When do the charges 1 and −1 bind the state (0,1,2)?

An electron in ℝ³ has H = −½Δ − 1/r_A + 1/r_B in atomic units, with A and B fixed R apart. In ξ = (r_A+r_B)/R and η = (r_B−r_A)/R, that state has axial angular momentum m = 2, no node in ξ and one node in η. We enclose the critical distance R* beyond which its energy E is negative.

Bounds are rounded outwards (lower ones down, upper ones up). Gaps and percentages come from the printed bounds, and the last table's shares are rounded down.

Far apart it is A's n = 4 parabolic state with n₁ = 0 and n₂ = 1, and E ≈ −1/32 + 1/R + 6/R², whose first two terms cancel at R = 32. By scaling, a level once bound stays so as R grows. At zero energy, 2r_Ar_B·H splits into X = −∂(ξ²−1)∂ + 4/(ξ²−1) and Y = −∂(1−η²)∂ + 4/(1−η²) − 2Rη. X is the hyperbolic plane's Laplacian, with the spectrum [¼, ∞). So there are infinitely many levels with one η node if Y's second eigenvalue β is under −¼, and none otherwise.
On series Σ (2l+1)uₗPₗ⁽²⁾(η) of associated Legendre functions, Y has the form Σ C(l+2,4)[(2l+1)(l²+l−2R)uₗ² + 2R(l+3)(uₗ−uₗ₊₁)²], C being a binomial. Dropping squares lowers every eigenvalue, setting coefficients to zero raises it, and the negative pivots of Gaussian elimination count a form's negative eigenvalues. Forms are shown rounded, but their pivots come from the exact ones.

Take R = 23, and drop the squares that reach l ≥ 9. Y + 0.25 leaves a tail ≥ 44.2 and this matrix:
l | diagonal | to l+1 | pivot
2 | 31.25 | −230 | 31.3
3 | 428.8 | −1380 | −1264
4 | 2734 | −4830 | 4240
5 | 11646 | −12880 | 6145
6 | 38448 | −28980 | 11449
7 | 106313 | −57960 | 32958
8 | 151673 | – | 49743
With one negative pivot, β ≥ −0.25, so R* ≥ 23.

Take R = 24, and zero the coefficients with l ≥ 9. Y + 0.25 leaves this matrix:
l | diagonal | to l+1 | pivot
2 | 31.25 | −240 | 31.3
3 | 428.8 | −1440 | −1414
4 | 2734 | −5040 | 4200
5 | 11646 | −13440 | 5598
6 | 38448 | −30240 | 6179
7 | 106313 | −60480 | −41671
8 | 257933 | – | 345710
With 2 negative pivots, β < −0.25, so R* < 24.

With R tuned, longer cuts close in on R*:
Legendre terms | R* ≥ | R* < | gap/R* | time
3 | 15.1 | none | – | 1 ms
5 | 19.1 | 25.0 | 25% | 2 ms
7 | 23.24 | 23.42 | 0.77% | 2 ms
9 | 23.39811 | 23.39859 | 0.0021% | 3 ms
11 | 23.3985348 | 23.3985352 | 1.7×10⁻⁶% | 3 ms
The estimate 32 was 37% too large. Only the dipole moment matters, so for any pair ±q its critical value is between 59.47 and 59.48 debye, at 2.541746 debye to the atomic unit.

Past 23.4, separation at E < 0 encloses the energy:
R | E | share of −1/32, at least | large-R series
26 | [−0.000147, −0.000146] | 0.46% | 0.0161
30 | [−0.00137, −0.00136] | 4.3% | 0.00875
37 | [−0.00475, −0.00474] | 15% | 0.000160
47 | [−0.00937, −0.00936] | 29% | −0.00726
70 | [−0.0163, −0.0162] | 51% | −0.0157
120 | [−0.0226, −0.0225] | 72% | −0.0225